Free energy of a spin-3/2 Heisenberg cluster of five sites

Quantum spins a, b, c, d, e of size 3/2 have H = ΣJ S·S′ = −2 (a·b + d·e) + a·d + a·e + b·d + b·e + c·d + c·e. With ħ and Boltzmann's constant 1, bound F = −T ln Z at T = 5.

Bounds are rounded outwards (lower ones down, upper ones up), and the gaps between them come from the printed numbers.

There are 4⁵ = 1024 states. With X = S(S + 1) = 15/4, the means mₙ of Hⁿ over them are m₁ = 0, m₂ = ΣJ²XX′/3 = (2×4×(15/4)² + 6×(15/4)²)/3 = 525/8 and, with five triangles, abd, abe, ade, bde and cde, m₃ = (2/3)ΣΠ(JX) − ΣJ³XX′/6 = (2/3)(−5×3375/32) − (−1125/8)/6 = −2625/8. Exact integer traces give the next ones as 418605/32, −1313475/8, 560140155/128, −5120823225/64.

Adding angular momenta, −2 a·b ≥ −9/2, d·(a + b + c) ≥ −33/4, e·(a + b + c) ≥ −33/4 and −2 d·e ≥ −9/2, so H ≥ −51/2. Likewise −2 a·b ≤ 15/2, d·(a + b + c) ≤ 27/4, e·(a + b + c) ≤ 27/4 and −2 d·e ≤ 15/2, so H ≤ 57/2.

Z/1024 is the mean over the spectrum of φ(x) = exp(−(1/5)x), whose derivatives alternate in sign. A Gauss, Radau or Lobatto rule replaces the spectrum by a few weighted nodes with the same first K moments. It fixes none, one or both of those two ends as nodes, and the others are the roots of an orthogonal polynomial. By Hermite's remainder it overestimates Z if it has a node at −51/2, and otherwise underestimates it.
K = 2: Radau gives (175/1909) φ(−51/2) + 0.9083 φ(175/68) ≈ 15.036 + 0.543, so F ≥ −48.387.
   Radau gives 0.9252 φ(−175/76) + (175/2341) φ(57/2) ≈ 1.4664 + 0.0003, so F ≤ −36.572.
K = 3: Lobatto gives 0.06216 φ(−51/2) + 0.9075 φ(0.7941) + 0.03033 φ(57/2) ≈ 10.20 + 0.77 + 0.0001, so F ≥ −46.634.
   Gauss, from the roots of 8x² + 40x − 525, gives 0.35256 φ((−10 − 5√46)/4) + 0.6474 φ((−10 + 5√46)/4) ≈ 3.1678 + 0.1959, so F ≤ −40.722.
K = 4: Radau, from the roots of 85330x² − 90813x − 4268075, gives 0.024876 φ(−51/2) + 0.4794 φ(−6.560) + 0.4957 φ(7.624) ≈ 4.080 + 1.780 + 0.108, so F ≥ −43.590.
   Radau, from the roots of 165970x² + 1408191x − 9560075, gives 0.26718 φ(−12.937) + 0.7248 φ(4.452) + 0.008052 φ(57/2) ≈ 3.5522 + 0.2975 + 3×10⁻⁵, so F ≤ −41.397.
K = 5: Lobatto, from the roots of x² + 1.859052x − 52.33986, gives 0.0196706 φ(−51/2) + 0.397902 φ(−8.22362) + 0.5794 φ(6.365) + 0.003022 φ(57/2) ≈ 3.2264 + 2.0610 + 0.1622 + 1×10⁻⁵, so F ≥ −43.136.
   Gauss, from the roots of x³ + 10.8274x² − 145.199x − 382.423, gives 0.10544 φ(−17.783) + 0.5539 φ(−2.319) + 0.3407 φ(9.274) ≈ 3.695 + 0.881 + 0.053, so F ≤ −42.319.
K = 6: Radau, from the roots of x³ + 2.33489x² − 136.161x + 42.3591, gives 0.011477 φ(−51/2) + 0.186383 φ(−13.0323) + 0.5568 φ(0.3130) + 0.2453 φ(10.38) ≈ 1.882 + 2.526 + 0.523 + 0.031, so F ≥ −42.667.
   Radau, from the roots of x³ + 14.5744x² − 113.407x − 598.256, gives 0.08185 φ(−18.90) + 0.4971 φ(−3.865) + 0.4201 φ(8.190) + 0.0009650 φ(57/2) ≈ 3.586 + 1.077 + 0.082 + 3×10⁻⁶, so F ≤ −42.442.

Twenty traces took 0.3 s. Gaps are relative to −T ln 1024 − F, which is 7.92 at the last row's midpoint, and K = 11 is skipped.
K | F ≥ | F ≤ | gap
6 | −42.667 | −42.442 | 2.8%
7 | −42.621 | −42.560 | 0.77%
8 | −42.586 | −42.572 | 0.18%
9 | −42.5833 | −42.5805 | 0.035%
10 | −42.58165 | −42.58111 | 0.0068%
12 | −42.581499 | −42.581483 | 0.00020%
13 | −42.5814957 | −42.5814938 | 2.4×10⁻⁵%
For the lower bound at K = 6, the bond-by-bond floor −63/2 gives −42.821.

The susceptibility has χT = tr M²e^(−H/T)/Z, with M = ΣSᶻ. The same rules bound that trace, on the spectrum weighted by M², and it is divided by the opposite bound on Z. The mean of M² over all states is ΣX/3 = 25/4, that of M²H is (2/9)ΣJXX′ = 25/4, and higher powers of H give 9675/32, −9575/16, 5612175/128, −49622365/128. With K = 12:
T | F ≥ | F ≤ | χT ≥ | χT ≤
20 | −140.405 | −140.404 | 5.802 | 5.803
10 | −73.095 | −73.094 | 5.120 | 5.121
5 | −42.582 | −42.581 | 3.638 | 3.639
5/2 | −31.206 | −31.200 | 2.18 | 2.20
5/4 | −27.61 | −27.45 | 1.29 | 1.79